Anticommutation bounds for Ising bonds with mixed axes on an elongated square bipyramid

With Pauli matrices X, Y, Z on 10 sites, H is the sum of
3XᵢXⱼ on i–j = 1–9, 2–3, 2–6, 3–4, 3–7, 4–8, 5–10, 6–10, 8–10
3ZᵢZⱼ on i–j = 1–2, 1–4, 3–9
YᵢYⱼ on i–j = 1–5, 2–9, 4–9, 5–6, 5–8, 6–7, 7–8, 7–10
Bound its lowest eigenvalue E₀.

Bounds, including those on the stars' eigenvalues, are rounded outwards (lower ones down, upper ones up). Percentages come from the printed bounds.

The 20 terms alone give E₀ ≥ −12×3 − 8×1 = −44. If strings P anticommute in pairs, (Σ cP)² = Σ c². Split H into such groups, and add up their minima:
  3X₁X₉ + 3Z₁Z₂ + Y₁Y₅ ≥ −√19
  3X₂X₃ + 3Z₃Z₉ + Y₂Y₉ ≥ −√19
  3X₂X₆ ≥ −3
  3X₃X₄ + 3Z₁Z₄ + Y₄Y₉ ≥ −√19
  3X₃X₇ + Y₆Y₇ ≥ −√10
  3X₄X₈ + Y₅Y₈ ≥ −√10
  3X₅X₁₀ + Y₇Y₁₀ ≥ −√10
  3X₆X₁₀ + Y₅Y₆ ≥ −√10
  3X₈X₁₀ + Y₇Y₈ ≥ −√10
So E₀ ≥ −3×√19 − 3 − 5×√10 ≥ −31.889.

Halving some terms between two groups does better:
  3X₁X₉ + 1.5Z₁Z₂ + Y₁Y₅ ≥ −3.5
  3X₂X₃ + 1.5Z₃Z₉ + 0.5Y₂Y₉ ≥ −√11.5
  3X₂X₆ + 1.5Z₁Z₂ + 0.5Y₂Y₉ ≥ −√11.5
  3X₃X₄ + 1.5Z₁Z₄ + 0.5Y₄Y₉ ≥ −√11.5
  3X₃X₇ + 1.5Z₃Z₉ ≥ −√11.25
  3X₄X₈ + 1.5Z₁Z₄ + 0.5Y₄Y₉ ≥ −√11.5
  3X₅X₁₀ + Y₇Y₁₀ ≥ −√10
  1.5X₆X₁₀ + Y₅Y₆ ≥ −√3.25
  1.5X₆X₁₀ + Y₆Y₇ ≥ −√3.25
  1.5X₈X₁₀ + Y₅Y₈ ≥ −√3.25
  1.5X₈X₁₀ + Y₇Y₈ ≥ −√3.25
So E₀ ≥ −3.5 − 4×√11.5 − √11.25 − √10 − 4×√3.25 ≥ −30.793.

Or split H into stars, each with half of each of one site's bonds. Their lowest eigenvalues are at least −3.392 for {1,2,4}, −4.744 for {3}, −2.122 for {5,7}, −3.163 for {6,8}, −2.346 for {9} and −4.528 for {10}, so E₀ ≥ −32.364.

From above, take a stabilizer state with X₁X₉ = X₂X₃ = X₂X₆ = X₃X₄ = X₃X₇ = X₄X₈ = X₅X₁₀ = X₆X₁₀ = −1. Then X₈X₁₀ = X₂X₃·X₂X₆·X₃X₄·X₄X₈·X₆X₁₀ = −1. The other 11 terms average 0, as each anticommutes with one of these (Z₁Z₂ with X₁X₉, Z₁Z₄ with X₁X₉, Z₃Z₉ with X₁X₉, Y₁Y₅ with X₁X₉, Y₂Y₉ with X₁X₉, Y₄Y₉ with X₁X₉, Y₅Y₆ with X₂X₆, Y₅Y₈ with X₄X₈, …). So E₀ ≤ −9×3 = −27.

Diagonalization certifies −28.86278 ≤ E₀ ≤ −28.86277. Relative to that upper bound, the groups are 6.7% off, the stars 12% and the stabilizer state 6.5%. A moment bound minimizes ⟨H⟩ requiring only ⟨O†O⟩ ≥ 0, for O in the span of 1 and:
  the 30 single Paulis (55 moments after symmetry): no gain over −44
  the 20 terms, knowing only which anticommute (Lovász): E₀ ≥ −30.683, 6.3% off
  the terms, with their true products (95 moments): E₀ ≥ −30.683, 6.3% off
  + all strings on a site or bond (729 moments, 0.3 s): E₀ ≥ −29.281, 1.4% off
  + products of touching terms (1068 moments, 0.7 s): E₀ ≥ −28.884, 0.074% off
  + products of any two terms (2243 moments, 7 s): E₀ ≥ −28.8637, 0.0032% off

Uncertified means of each type of term:
term | Lovász | last relaxation | a ground state
XX | −0.880 | −0.929 | −0.929
ZZ | −0.461 | −0.316 | −0.316
YY | −0.346 | −0.119 | −0.118